A ±J spin glass on the kagome lattice, repeating every 18 sites

The infinite kagome lattice consists of the integer points (x, y) with x and y not both even, with metric R² = x² + xy + y². Spins σ = ±1 have H = −Σ J σσ′, with bonds on the pairs at R² = 1. The couplings have periods (6,0) and (0,4). A cell's sites are a (1,0), b (3,0), c (5,0), d (0,1), e (1,1), f (2,1), g (3,1), h (4,1), i (5,1), j (1,2), k (3,2), l (5,2), m (0,3), n (1,3), o (2,3), p (3,3), q (4,3), r (5,3). Two letters name a bond, which may cross into the next cell. Unless listed, J = 1.

Sample 1: J = −1 on ae, bp, de.
Sample 2: J = −1 on ad, ao, bg, bp, di, dl, ef, ej, fg, fj, gk, hi, ko, mr, pq.
Sample 3: J = −1 on bq, fj, jm, jn, ko, lr.
Sample 4: J = −1 on ad, ae, bg, ci, de, di, dl, ej, fg, fj, gh, hk, ko, no, pq, qr.

Bound each sample's ground-state energy per cell, E₀, over all configurations of the infinite lattice.

Per cell, E = −S + 2W, where S is the sum of the strengths |J|, and W is that sum over the broken (positive) terms. A loop with a negative product of J is frustrated: it must break a bond. If such loops are weighted so that those through each term add to at most its strength, their total weight is at most W. Those tried here repeat no letter, and loops must close in the infinite lattice.

Sample 1 has S = 36. Its shortest candidate has 3 terms (bpq), and the best weights give W ≥ 1. Breaking bp in every cell would pay for it, but gives dejmrl no break. Allowing up to 6, 7, 8 terms (2, 11, 41 candidates) gives 2, 27/10, 3.
The certificate puts weight 1/2 on aefbqpo, bghcrqp, bpkhilq, adilrmje, cmnjedlr, defjmrql. So E₀ ≥ −36 + 2·3 = −30.
Setting σ = +1 on the whole cell breaks ae, bp, de, so W = 3 and E₀ = −30. The shortest loops proved 33% of W. A ground state can break terms with spare strength only at zero density, and here these are ad, an, ao, bf, bg, ch, ci, cm, di, fg, fj, gh, gk, hi, hk, jn, ko, kp, mn, no, op.

Sample 2 has S = 36. Its shortest candidates have 3 terms (ade, ano, chi, cmr, efj, ghk, kop), and the best weights give W ≥ 7.
The certificate puts weight 1 on ade, ano, chi, cmr, efj, ghk, kop. So E₀ ≥ −36 + 2·7 = −22.
Setting σ = +1 only on d, e, g, h, k, p breaks ae, ao, ch, fj, gk, mr, op, so W = 7 and E₀ = −22. Strength is spare on bf, bg, bp, bq, di, dl, fg, il, jm, jn, lq, lr, mn, pq, qr.

Sample 3 has S = 36. Its shortest candidates have 3 terms (bpq, efj, kop, lqr), and the best weights give W ≥ 4.
The certificate puts weight 1 on bpq, efj, kop, lqr. So E₀ ≥ −36 + 2·4 = −28.
Setting σ = +1 only on j breaks bq, ej, ko, lr, so W = 4 and E₀ = −28. Strength is spare on ad, ae, an, ao, bf, bg, ch, ci, cm, cr, de, di, dl, fg, gh, gk, hi, hk, il, jm, jn, mn, mr, no.

Sample 4 has S = 36. Its shortest candidates have 3 terms (ade, ano, bpq, chi, kop, lqr), and the best weights give W ≥ 6.
The certificate puts weight 1 on ade, ano, bpq, chi, kop, lqr. So E₀ ≥ −36 + 2·6 = −24.
Setting σ = +1 only on c, d, g, j, k, m, n, r breaks ae, an, ch, kp, lr, pq, so W = 6 and E₀ = −24. Strength is spare on bf, bg, cm, cr, di, dl, ef, ej, fg, fj, gh, gk, hk, il, jm, jn, mn, mr.

All this took 0.3 s, with the cell's loops already listed.